Temple and Schur bounds for Fe₅ as a sulfide-bridged cubane with a dangling site

Sites 1, 2, 3 are Fe²⁺ (s = 2); sites 4, 5 are Fe³⁺ (s = 5/2). H = Σ J Sᵢ·Sⱼ over 7 bonds (model values, cm⁻¹):
J = 300 on 4–5
J = 250 on 1–4
J = 200 on 2–4
J = 170 on 3–4
J = 50 on 1–2, 2–3
J = 40 on 1–3
Bound E(S), the lowest energy of total spin S, and find the ground state's spin.

Bounds are rounded outwards (lower ones down, upper ones up), and the squared elements w and the terms of Schur's sum are rounded up. Errors and differences come from the printed numbers.

With S(…) summing spins, H is H₀ = 40 S₁·S₃ + 50 S(1,3)·S₂ + 250 S(1,2,3,5)·S₄ plus V = −50 S₂·S₄ − 80 S₃·S₄ + 50 S₄·S₅. If S(1,3), S(1,2,3) and S(1,2,3,5) have spins a, b and c, H₀ has Kambe's levels ε = −5 a(a+1) + 25 b(b+1) − 125 c(c+1) + 125 S(S+1) − 1483.75. Piece by piece,
  −50 S₂·S₄ ≥ −50×2×(5/2) = −250
  −80 S₃·S₄ ≥ −80×2×(5/2) = −400
  50 S₄·S₅ ≥ −50×(5/2)×(5/2 + 1) = −437.5
So V ≥ −250 − 400 − 437.5 = −1087.5.

By Weyl, a sector's nth level is at least its nth ε − 1087.5; ρ is this bound for n = 2. Its first Kambe state has ⟨H⟩ = η ≥ E, where each bond of V adds J × projection factors × the dot product of the groups it joins. V's squared elements w to other states follow from 6j symbols, and only nonzero ones are listed. Temple gives E ≥ η − Σw/(ρ − η) if η < ρ. The Schur complement gives E ≥ L if L < ρ and Σ w/(ε − 1087.5 − L) ≤ η − L.

S = 6, 53 multiplets: (a, b, c) = (4, 6, 17/2) at ε = −5377.5, (4, 5, 15/2) at −3552.5, (3, 5, 15/2) at −3512.5, (4, 6, 15/2) at −3252.5, …
  η = −5377.5 − 50×(4/17)×(−95/4) − 80×(4/17)×(−95/4) + 50×(5/17)×(−95/4) = −85005/17, between −5000.3 and −5000.29, and ρ = −4640.
  To (4, 5, 15/2) at −3552.5: w = (−2×50 + 80)²×45/68 < 264.8
  To (3, 5, 15/2) at −3512.5: w = 80²×135/68 < 12706
  To (4, 6, 15/2) at −3252.5: w = (−50 − 80 − 3×50)²×225/578 < 30520
  Temple: E ≥ −5000.3 − 43490.8/360.29 ≥ −5121.1.
  Schur: L = −5069.8 works, as 264.8/429.8 + 12706/469.8 + 30520/729.8 ≤ 0.62 + 27.05 + 41.82 = 69.49 ≤ 69.5.

S = 5, 70 multiplets: (a, b, c) = (4, 5, 15/2) at ε = −5052.5, (3, 5, 15/2) at −5012.5, (4, 6, 15/2) at −4752.5, (4, 4, 13/2) at −3427.5, …
  η = −5052.5 − 50×(8/45)×(−85/4) − 80×(11/45)×(−85/4) + 50×(1/3)×(−85/4) = −43220/9, between −4802.23 and −4802.22, and ρ = −6100.
  To (3, 5, 15/2) at −5012.5: w = 80²×289/432 < 4282
  To (4, 6, 15/2) at −4752.5: w = (−2×50 + 80)²×85/648 < 52.47
  To (4, 4, 13/2) at −3427.5: w = (−2×50 + 80)²×12/11 < 436.4
  To (3, 4, 13/2) at −3387.5: w = 80²×12/7 < 10972
  To (4, 5, 13/2) at −3177.5: w = (−8×50 − 11×80 − 30×50)²×2/567 < 27261
  To (3, 5, 13/2) at −3137.5: w = 80²×2/189 < 67.73
  To (4, 6, 13/2) at −2877.5: w = (−2×50 + 80)²×5/6237 < 0.3207
  Temple fails, as η ≥ ρ.
  Schur: L = −6103.4 works, as 4282/3.4 + 52.47/263.4 + 436.4/1588.4 + 10972/1628.4 + 27261/1838.4 + 67.73/1878.4 + 0.3207/2138.4 ≤ 1259.42 + 0.2 + 0.28 + 6.74 + 14.83 + 0.04 + 0.01 = 1281.52 ≤ 1301.17.

S = 4, 82 multiplets: (a, b, c) = (4, 4, 13/2) at ε = −4677.5, (3, 4, 13/2) at −4637.5, (2, 4, 13/2) at −4607.5, (4, 5, 13/2) at −4427.5, …
  η = −4677.5 − 50×(6/65)×(−75/4) − 80×(17/65)×(−75/4) + 50×(5/13)×(−75/4) = −59270/13, between −4559.24 and −4559.23, and ρ = −5725.
  To (3, 4, 13/2) at −4637.5: w = 80²×22275/18928 < 7532
  To (4, 5, 13/2) at −4427.5: w = (−2×50 + 80)²×4725/14872 < 127.1
  To (3, 5, 13/2) at −4387.5: w = 80²×225/104104 < 13.84
  To (4, 3, 11/2) at −3252.5: w = (−2×50 + 80)²×385/312 < 493.6
  To (3, 3, 11/2) at −3212.5: w = 80²×1375/936 < 9402
  To (4, 4, 11/2) at −3052.5: w = (−6×50 − 17×80 − 40×50)²×7/4056 < 23119
  To (3, 4, 11/2) at −3012.5: w = 80²×33/1352 < 156.3
  To (4, 5, 11/2) at −2802.5: w = (−2×50 + 80)²×14/5577 < 1.005
  To (3, 5, 11/2) at −2762.5: w = 80²×2/117117 < 0.1093
  Temple fails, as η ≥ ρ.
  Schur: L = −5731.6 works, as 7532/6.6 + 127.1/216.6 + 13.84/256.6 + 493.6/1391.6 + 9402/1431.6 + 23119/1591.6 + 156.3/1631.6 + 1.005/1841.6 + 0.1093/1881.6 ≤ 1141.22 + 0.59 + 0.06 + 0.36 + 6.57 + 14.53 + 0.1 + 0.01 + 0.01 = 1163.45 ≤ 1172.36.

S = 3, 85 multiplets: (a, b, c) = (4, 3, 11/2) at ε = −4252.5, (3, 3, 11/2) at −4212.5, (2, 3, 11/2) at −4182.5, (1, 3, 11/2) at −4162.5, …
  η = −4252.5 − 50×(−1/22)×(−65/4) − 80×(13/44)×(−65/4) + 50×(5/11)×(−65/4), between −4274.66 and −4274.65, and ρ = −5300.
  To (3, 3, 11/2) at −4212.5: w = 80²×316875/216832 < 9353
  To (4, 4, 11/2) at −4052.5: w = (−2×50 + 80)²×1625/2816 < 230.9
  To (3, 4, 11/2) at −4012.5: w = 80²×1625/216832 < 47.97
  To (4, 2, 9/2) at −3027.5: w = (−2×50 + 80)²×75/77 < 389.7
  To (3, 2, 9/2) at −2987.5: w = 80²×675/539 < 8015
  To (4, 3, 9/2) at −2877.5: w = (−2×50 + 13×80 + 24×50)²×15/3872 < 17742
  To (3, 3, 9/2) at −2837.5: w = 80²×1125/27104 < 265.7
  To (4, 4, 9/2) at −2677.5: w = (−2×50 + 80)²×15/2464 < 2.436
  To (3, 4, 9/2) at −2637.5: w = 80²×15/189728 < 0.506
  Temple fails, as η ≥ ρ.
  Schur: L = −5309.3 works, as 9353/9.3 + 230.9/169.3 + 47.97/209.3 + 389.7/1194.3 + 8015/1234.3 + 17742/1344.3 + 265.7/1384.3 + 2.436/1544.3 + 0.506/1584.3 ≤ 1005.7 + 1.37 + 0.23 + 0.33 + 6.5 + 13.2 + 0.2 + 0.01 + 0.01 = 1027.55 ≤ 1034.64.

Diagonalization certifies −5023.3439 ≤ E(6) ≤ −5023.3438. Errors from that upper end, relative to η − E ≈ −5000.29 + 5023.3438 = 23.0538, with Schur and Ritz keeping the lowest Kambe states exactly:
  Weyl: ≥ −6465 (6253%)
  Temple: ≥ −5121.1 (424%)
  1 state: ≥ −5069.8 (202%), ≤ −5000.29 (100%)
  2 states: ≥ −5069.3 (199%), ≤ −5000.4 (99.5%)
  3 states: ≥ −5052.1 (125%), ≤ −5007.9 (67%)
  5 states: ≥ −5023.59 (1.1%), ≤ −5022.86 (2.1%)
  9 states: ≥ −5023.436 (0.40%), ≤ −5023.15 (0.84%)
  16 states: ≥ −5023.3457 (<0.01%), ≤ −5023.3374 (0.028%)

For other spins Weyl gives E(2) ≥ −4865 from (4, 2, 9/2), E(7) ≥ −4715 from (4, 6, 17/2), E(1) ≥ −4300 from (3, 1, 7/2), and no less for the rest. That leaves S = 3, 4, 5 and 6 open. With every sector diagonalized, E(6) ≤ −5023.3438 and any other spin has E ≥ −4868.64, so 6 is lowest, by at least 154.7038 cm⁻¹.